Quantum Max Cut on a graph with 7 vertices and 9 edges

On 7 qubits, hᵢⱼ = (1 − SWAPᵢⱼ)/2 projects on a singlet. Bound the top eigenvalue λ of Σ hᵢⱼ over the 9 edges 1–2, 2–3, 2–4, 2–5, 3–4, 3–7, 4–5, 5–6, 6–7.

Bounds are rounded outwards (lower ones down, upper ones up). Percentages come from the printed bounds, and the share of λ that the matching achieves is rounded down.

Any state's score bounds λ from below. A maximum cut, {1,4,5,7} | {2,3,6}, misses 2–3, 4–5, and scores 7/2 as a product state. Singlets on the matching 2–4, 3–7, 5–6 leave 1/4 on the other edges, and score 3 + 6/4 = 4.5.

From above, a star of d edges has Σh ≤ (d+1)/2, so the positive parts of 2⟨h⟩ − 1 form a fractional matching. Its dual, yᵢ + yⱼ ≥ 1 with y = 1 on {2} and 1/2 on {3…7} (0 elsewhere), gives λ ≤ (9 + 3.5)/2 = 6.25.

Squares of Hermitian operators are nonnegative, and expand by h² = h and {hᵢⱼ, hᵢₖ} = (hᵢⱼ + hᵢₖ − hⱼₖ)/2. Images are under (3 5)(6 7).
  (3 − 2h₁₂ − (h₂₃ + h₂₄ + h₂₅))² = 9 − 5h₁₂ − 3(h₂₃ + h₂₄ + h₂₅) − (h₁₃ + h₁₄ + h₁₅) − 0.5(h₃₄ + h₃₅ + h₄₅), weight 19
  (6 − 2h₂₃ − 4h₃₄ − 3h₃₇)² = 36 − 13h₂₃ − 22h₃₄ − 18h₃₇ − 4h₂₄ − 3h₂₇ − 6h₄₇, weight 3, 2 images
  (5 − 2h₂₄ − 3(h₃₄ + h₄₅))² = 25 − 10h₂₄ − 13.5(h₃₄ + h₄₅) − 3(h₂₃ + h₂₅) − 4.5h₃₅, weight 2
  (3 − 2(h₃₇ + h₆₇))² = 9 − 6(h₃₇ + h₆₇) − 2h₃₆, weight 8, 2 images
The weighted sum is ≥ 0, with constant 19×9 + 2×3×36 + 2×25 + 2×8×9 = 581. Dropping non-edges, each coefficient of −h should reach 102:
  1–2: 19×5 = 95, short by 7
  2–3, 2–5: 19×3 + 3×13 + 2×3 = 102
  2–4: 19×3 + 2×3×4 + 2×10 = 101, short by 1
  3–4, 4–5: 19×0.5 + 3×22 + 2×13.5 = 102.5
  3–7, 5–6: 3×18 + 8×6 = 102
  6–7: 2×8×6 = 96, short by 6
Since h ≤ 1, λ ≤ (581 + 14)/102 < 5.8334.

Diagonalization certifies 5.09582 ≤ λ ≤ 5.09583. Measured from the lower end, the stars are 23% off and these squares 14%. At level k of a hierarchy, a semidefinite program finds the best sum of squares of degree-k polynomials in Paulis or swaps:
  Pauli level 1 (13 moments): λ ≤ 6.6214, 30% off
  swap level 1 (70 moments): λ ≤ 5.2412, 2.9% off
  Pauli level 2 (70 moments): λ ≤ 5.1498, 1.1% off
  swap level 2 (127 moments, 0.9 s): λ ≤ 5.09583, <0.001% off

Uncertified ⟨h⟩ at swap level 1 (in brackets, the top eigenstate), for one edge of each symmetry class: 0.81 (0.77) on 1–2, 0.46 (0.56) on 2–3, 0.28 (0.10) on 2–4, 0.62 (0.73) on 3–4, 0.67 (0.34) on 3–7, 0.65 (0.96) on 6–7. The relaxation puts 7.621 on the 21 pairs within {1…7}, where a total spin ≥ 1/2 allows (7 − 1)(7 + 3)/8 = 7.5. That constraint alone gives 5.2203, closing 14% of the gap. Summed before rounding, the relaxation puts 3.238 on 3–4, 3–7, 4–5, 5–6, 6–7, whose top eigenvalue is ≈ 3.118. That constraint alone gives 5.2013, closing 27% of the gap.

Total spin 7/2 scores 0. For each lower total spin S, the top eigenvalue, and its bound from swap level 1 with ⟨hS²⟩ = S(S+1)⟨h⟩ imposed:
  S = 5/2, irrep [6,1], dimension 7 − 1 = 6: x/2 ≈ 2.618, where x² − 6x + 4 = 0; bound 2.619
  S = 3/2, irrep [5,2], dimension 21 − 7 = 14: 4.196; bound 4.314
  S = 1/2, irrep [4,3], dimension 35 − 21 = 14: 5.096; bound 5.187
Only S = 1/2 has a bound reaching λ.

By the printed squares alone, the matching achieves 4.5/5.8334 ≥ 77.1% of λ. With an integral matching the star formula would read (9 + 3)/2 = 6, and the squares prove that too.